Free energy of a lattice gas with plaquette interactions

Each site of the infinite square lattice is empty (0) or occupied (1). Every 2×2 block has Boltzmann weight 1 with one particle, just an adjacent pair, just a diagonal pair or three particles; 2 with four particles; and is otherwise forbidden. Bound κ = lim Z^(1/N), where Z sums these weights on a rectangle of N sites with free boundaries. The free energy per site is −kT ln κ.

Bounds are rounded outwards (lower ones down, upper ones up), and the gaps between them come from the printed numbers.

Let λₙ and μₙ be the growth factors of Z per row on an open strip and on a cylinder, with rows of n sites. Building Z column by column instead uses a matrix S that is symmetric, because the weights are mirror symmetric. Rayleigh's principle for S, with half of a strip as trial vector, gives κ^(n−m) ≥ λₙ/λₘ for odd m < n, and tr Sⁿ gives κⁿ ≤ μₙ for even n (Calkin–Wilf).

Each growth factor is the top eigenvalue of a transfer matrix T. Rows equivalent under spatial symmetry form one class, as do those joined by a slash, which continue alike. Entry (i, j) sums the weights of all rows of class j that can follow one of class i. Rows that are forbidden, or that nothing can follow, are left out.

Strip of 1, on 0, 1: T = [1 1; 1 1], so λ₁ = 2.
Strip of 2, on 00, 01, 11: T = [0 2 1; 1 2 1; 1 2 2] has the characteristic factor x³ − 4x² − x + 2, so λ₂ ≈ 4.1249.
Cylinder of 2, joined both ways round, on 00, 01, 11: T = [0 2 1; 1 2 1; 1 2 4] has the characteristic factor x³ − 6x² + 3x + 6, so μ₂ ≈ 5.2015.
Strip of 3, on 000, 001, 010/101, 011, 111: T = [0 0 2 2 1; 0 1 2 2 1; 1 2 2 2 1; 1 2 2 3 2; 1 2 2 4 4] maps (8, 9, 11, 15, 21) to (73, 82, 99, 135, 192), so 99/11 ≤ λ₃ ≤ 192/21. Numerically, λ₃ ≈ 9.0660.
Cylinder of 3, on 000, 001, 011, 111: T = [0 0 3 1; 0 2 3 1; 1 3 4 2; 1 3 6 8] has the characteristic factor x² − 12x + 8, so μ₃ = 6 + 2√7 ≈ 11.292.
Strip of 4, on 0000, 0001, 0010, 0011, 0101, 0110, 0111, 1001, 1011, 1111: T = [0 0 0 0 2 1 2 0 2 1; 0 0 1 1 2 1 2 0 2 1; 0 1 1 1 2 1 2 1 2 1; 0 1 1 1 2 1 3 1 3 2; 1 2 2 2 2 1 2 1 2 1; 1 2 2 2 2 2 4 1 2 2; 1 2 2 3 2 2 6 1 3 4; 0 0 2 2 2 1 2 0 2 1; 1 2 2 3 2 1 3 1 3 2; 1 2 2 4 2 2 8 1 4 8] maps (7, 8, 9, 12, 11, 15, 22, 9, 15, 32) to (143, 164, 181, 250, 217, 308, 443, 185, 298, 642), so 217/11 ≤ λ₄ ≤ 250/12. Numerically, λ₄ ≈ 20.164.
Cylinder of 4, on 0000, 0001, 0011, 0101, 0111, 1111: T = [0 0 0 2 4 1; 0 1 2 2 4 1; 0 2 3 2 6 2; 1 4 4 2 4 1; 1 4 6 2 9 4; 1 4 8 2 16 16] maps (5, 6, 10, 8, 17, 43) to (127, 153, 246, 196, 430, 1085), so 196/8 ≤ μ₄ ≤ 153/6. Numerically, μ₄ ≈ 25.172.
Cylinder of 6, on 000000, 000001, 000011, 000101, 000111, 001001, 001011, 001111, 010101, 010111, 011011, 011111, 111111: T = [0 0 0 0 0 0 0 0 2 6 3 6 1; 0 0 0 1 1 0 4 2 2 6 3 6 1; 0 0 1 2 2 0 6 3 2 8 4 10 2; 0 1 2 3 3 1 8 4 2 6 3 6 1; 0 1 2 3 3 1 10 6 2 11 5 17 4; 0 0 0 2 2 2 8 4 2 6 3 6 1; 0 2 3 4 5 2 11 7 2 8 4 10 2; 0 2 3 4 6 2 14 13 2 14 6 28 8; 1 6 6 6 6 3 12 6 2 6 3 6 1; 1 6 8 6 11 3 16 14 2 11 5 17 4; 1 6 8 6 10 3 16 12 2 10 6 16 4; 1 6 10 6 17 3 20 28 2 17 8 44 16; 1 6 12 6 24 3 24 48 2 24 12 96 64] maps (4, 5, 8, 6, 14, 6, 10, 23, 8, 17, 17, 41, 104) to (519, 625, 1015, 778, 1726, 743, 1249, 2929, 997, 2189, 2088, 5159, 13084), so 2088/17 ≤ μ₆ ≤ 519/4. Numerically, μ₆ ≈ 125.97.

Each eigenvalue lies between a Rayleigh quotient and the largest ratio (Tv)ᵢ/vᵢ of a positive vector (Collatz–Wielandt), and what follows uses those enclosures unrounded, or the exact values. The table skips some odd n, takes the best m, and gives the least gap so far in ln κ over the estimated entropy, Δ ≈ 0.449 per site.
n | m | κ ≥ | κ ≤ | gap/Δ | time
2 | 1 | 2.0624 | 2.2807 | 22% | <0.01 s
3 | 1 | 2.1290 | – | 15% | <0.01 s
4 | 3 | 2.2240 | 2.2400 | 1.6% | <0.01 s
5 | 3 | 2.2294 | – | 1.1% | <0.01 s
6 | 5 | 2.2376 | 2.2390 | 0.14% | <0.01 s
8 | 7 | 2.23878 | 2.23890 | 0.012% | <0.01 s
10 | 9 | 2.2388854 | 2.2388946 | 0.00092% | <0.01 s
12 | 11 | 2.23889361 | 2.23889438 | 7.7×10⁻⁵% | 0.03 s
14 | 13 | 2.238894305 | 2.238894370 | 6.5×10⁻⁶% | 0.2 s
16 | 15 | 2.2388943638 | 2.2388943694 | 5.6×10⁻⁷% | 0.6 s

Altogether 0.8059821564 ≤ ln κ ≤ 0.8059821590. With all weights raised to the powers 1 ∓ 0.0002, μ₁₆ gives κ ≤ 2.2387345244 and κ ≤ 2.2390542884. As ln κ is convex in that power, chords to κ ≥ 2.2388943638 bound its slope, the mean log weight per site: 0.35697 ≤ ⟨ln w⟩ ≤ 0.35714. So the entropy has 0.44884 ≤ ln κ − ⟨ln w⟩ ≤ 0.44902.